Bound states of a network with eight attractive vertices and one lead

The wires are AC, DL, EF, JL of length 1; BE, EG, FH, GI, HJ of length 2; AB, BD, IK, JM, KN of length 3. A half-infinite lead starts at M. A continuous ψ has the energy ∫ψ′² + Σαψ(vertex)², with α = −1 at A, C, D, F, H, K, L and M; α = 0 at E, J and N; α = 2 at B, G and I. Count the levels λ = −κ² below the continuum, and bound them.

Bounds on λ and κ are rounded outwards (lower ones down, upper ones up), and for the supersolution κ coth κℓ is rounded down and κ/sinh κℓ up. Percentages and factors come from the printed bounds, and are rounded up.

For given vertex values, named after the vertices, the least energy is approached with ψ linear on the wires and nearly constant on the leads:

A²/3 + 19B²/6 + D²/3 + 2E² + F²/2 + 3G² + 17I²/6 + 11J²/6 − K²/3 + L² − 2M²/3 + N²/3 − 2AB/3 − 2AC − 2BD/3 − BE − 2DL − 2EF − EG − FH − GI − HJ − 2IK/3 − 2JL − 2JM/3 − 2KN/3
= −(2/3)(M + J/2)² + (1/3)(N − K)² − (2/3)(K + I/2)² + 3(I − G/6)² + (35/12)(G − 6E/35)² + (1/3)(A − B − 3C)² − 3(C + B/3)² + (19/6)(B − 2D/19 − 3E/19)² + (17/57)(D − 3E/17 − 57L/17)² + (2173/1190)(E − 1190F/2173 − 210L/2173)² − (207/4346)(F + 2173H/207 + 140L/69)² + (2173/414)(H − 207J/2173 + 420L/2173)² + (8485/4346)(J − 3926L/8485)² − (23656/8485)L².

With five negative squares, there are exactly five negative levels.

Cutting every wire at its midpoint lowers all levels, and forcing ψ = 0 at a vertex's neighbours raises the lowest. Either way, each attractive vertex is left at the centre of a star, whose κ solves one equation.

vertex | cut star | pinned star
A, D | κ[tanh(κ/2) + tanh(3κ/2)] = 1, κ ≤ 0.816 | unbound: Σ1/ℓ = 4/3 ≥ 1
C | κ[tanh(κ/2)] = 1, κ ≤ 1.544 | unbound: Σ1/ℓ = 1 ≥ 1
F | κ[tanh(κ/2) + tanh(κ)] = 1, κ ≤ 0.888 | unbound: Σ1/ℓ = 3/2 ≥ 1
H | κ[2 tanh(κ)] = 1, κ ≤ 0.772 | unbound: Σ1/ℓ = 1 ≥ 1
K | κ[2 tanh(3κ/2)] = 1, κ ≤ 0.661 | κ[2 coth(3κ)] = 1, κ ≥ 0.429
L | κ[2 tanh(κ/2)] = 1, κ ≤ 1.044 | unbound: Σ1/ℓ = 2 ≥ 1
M | κ[1 + tanh(3κ/2)] = 1, κ ≤ 0.587 | κ[1 + coth(3κ)] = 1, κ ≥ 0.47

So −2.39 ≤ λ₁ ≤ −0.220.

For given vertex values, the least energy plus κ²∫ψ² is a quadratic form. Its matrix Q has the diagonal α + κ×(leads) + Σκ coth κℓ and the off-diagonals −κ/sinh κℓ. At κ = 1.17, (κ coth κℓ, κ/sinh κℓ) is (1.419, 0.804) for ℓ = 1; (1.191, 0.228) for ℓ = 2; (1.172, 0.071) for ℓ = 3. Rounded down and applied to (26, 1, 50, 1, 1, 1, 1, 1, 1, 1, 1, 1, 1, 1), Q gives

A: 1.591×26 − 0.071×1 − 0.804×50 = 1.095
B: 5.535×1 − 0.071×(26 + 1) − 0.228×1 = 3.39
C: 0.419×50 − 0.804×26 = 0.046
D: 1.591×1 − 0.071×1 − 0.804×1 = 0.716
E: 3.801×1 − 0.228×(1 + 1) − 0.804×1 = 2.541
F: 1.610×1 − 0.804×1 − 0.228×1 = 0.578
G: 4.382×1 − 0.228×(1 + 1) = 3.926
H: 1.382×1 − 0.228×(1 + 1) = 0.926
I: 4.363×1 − 0.228×1 − 0.071×1 = 4.064
J: 3.782×1 − 0.228×1 − 0.804×1 − 0.071×1 = 2.679
K: 1.344×1 − 0.071×(1 + 1) = 1.202
L: 1.838×1 − 0.804×(1 + 1) = 0.23
M: 1.342×1 − 0.071×1 = 1.271
N: 1.172×1 − 0.071×1 = 1.101

Such a positive vector with no negative row (a supersolution) makes Q positive semidefinite, so λ₁ ≥ −1.3689. In general Q has one negative pivot for each level below −κ². Take the pivots from A to N.

At κ = 1.161 they are 1.58, 5.51, 0.00096, 1.58, 3.77, 1.42, 4.35, 1.33, 4.33, 3.72, 1.33, 1.24, 1.32, 1.16, and at 1.16 the negative one is C's −0.00042, so −1.3480 ≤ λ₁ ≤ −1.3456.
At κ = 0.712 they are 0.896, 4.23, −0.789, 0.889, 2.73, 0.653, 3.53, 0.395, 3.49, 2.36, 0.456, 0.013, 0.097, 0.668, and at 0.711 the negative ones are C's −0.79 and M's −0.040, so −0.5070 ≤ λ₂ ≤ −0.5055.
At κ = 0.566 they are 0.710, 3.84, −1.18, 0.698, 2.46, 0.436, 3.27, 0.0072, 3.20, −21.1, 0.196, 0.023, 0.162, 0.371, and at 0.565 the negative ones are C's −1.2, J's −40 and L's −0.0028, so −0.3204 ≤ λ₃ ≤ −0.3192.
At κ = 0.507 they are 0.642, 3.69, −1.38, 0.628, 2.36, 0.355, 3.16, −0.197, 3.17, 3.21, 0.099, −0.555, 0.056, 0.0087, and at 0.506 the negative ones are C's −1.4, H's −0.20, L's −0.56 and N's −0.0027, so −0.2571 ≤ λ₄ ≤ −0.2560.
At κ = 0.478 they are 0.611, 3.62, −1.48, 0.595, 2.31, 0.318, 3.11, −0.317, 3.12, 2.84, 0.052, −0.710, 0.0018, −0.577, and at 0.477 the negative ones are C's −1.5, H's −0.32, L's −0.72, M's −8.3×10⁻⁵ and N's −0.61, so −0.22849 ≤ λ₅ ≤ −0.22752.

Against those upper bounds, κ² of the deepest cut stars overstates the binding energies by at most 78%, a factor of 2.2, a factor of 2.5, a factor of 2.7 and a factor of 3.0, and the supersolution, with κ set just above the numerical ground state's, overstates the first by at most 1.8%.